Temple and Schur bounds for Mn₃Ni as a three-armed star

Site 1 is Ni²⁺ (s = 1); sites 2, 3, 4 are Mn²⁺ (s = 5/2). H = Σ J Sᵢ·Sⱼ over 3 bonds (model values, cm⁻¹):
J = 10 on 1–4
J = 8 on 1–2, 1–3
Bound E(S), the lowest energy of total spin S, and find the ground state's spin.

Bounds are rounded outwards (lower ones down, upper ones up), and the squared elements w and the terms of Schur's sum are rounded up. Errors and differences come from the printed numbers.

With S(…) summing spins, H is H₀ = 8 S₁·S(2,3,4) plus V = 2 S₁·S₄. If S(2,4) and S(2,3,4) have spins a and b, H₀ has Kambe's levels ε = −4 b(b+1) + 4 S(S+1) − 8. Also 2 S₁·S₄ ≥ −2×1×(5/2 + 1) = −7.

By Weyl, a sector's nth level is at least its nth ε − 7; ρ is this bound for n = 2. Its first Kambe state has ⟨H⟩ = η ≥ E, where each bond of V adds J × projection factors × the dot product of the groups it joins. V's squared elements w to other states follow from 6j symbols, and only nonzero ones are listed. Temple gives E ≥ η − Σw/(ρ − η) if η < ρ. The Schur complement gives E ≥ L if L < ρ and Σ w/(ε − 7 − L) ≤ η − L.

S = 13/2, 6 multiplets: (a, b) = (5, 15/2) at ε = −68, (4, 13/2) at −8, (5, 13/2) at −8, (3, 11/2) at 44, …
  η = −68 + 2×(1/3)×(−17/2) = −221/3, between −73.66667 and −73.66666, and ρ = −15.
  To (4, 13/2) at −8: w = 2²×26/21 < 4.9524
  To (5, 13/2) at −8: w = 2²×26/63 < 1.6508
  Temple: E ≥ −73.66667 − 6.6032/58.66666 ≥ −73.780.
  Schur: L = −73.78 works, as 4.9524/58.78 + 1.6508/58.78 ≤ 0.08426 + 0.02809 = 0.11235 ≤ 0.11333.

S = 11/2, 9 multiplets: (a, b) = (4, 13/2) at ε = −60, (5, 13/2) at −60, (3, 11/2) at −8, (4, 11/2) at −8, …
  η = −60 + 2×(4/13)×(−15/2) = −840/13, between −64.6154 and −64.6153. The lowest ε is degenerate, so Weyl's E ≥ −67 stands.

Diagonalization certifies −73.768114 ≤ E(13/2) ≤ −73.768113. Errors from that upper end, relative to η − E ≈ −73.66666 + 73.768113 = 0.101453, with Schur and Ritz keeping the lowest Kambe states exactly:
  Weyl: ≥ −75 (1214%)
  Temple: ≥ −73.780 (12%)
  1 state: ≥ −73.78 (12%), ≤ −73.66666 (100%)
  3 states: ≥ −73.768129 (0.016%), ≤ −73.76793 (0.18%)
Second-order perturbation theory, −73.66666 − 4.9524/60 − 1.6508/60 ≈ −73.7767, is too low by 8.5% of η − E.

For other spins Weyl gives E(9/2) ≥ −59 from (3, 11/2), E(7/2) ≥ −51 from (2, 9/2), E(5/2) ≥ −43 from (1, 7/2), and no less for the rest. So S = 13/2 is lowest, by between −67 + 73.768113 = 6.768113 and −64.6153 + 73.768114 = 9.152814 cm⁻¹.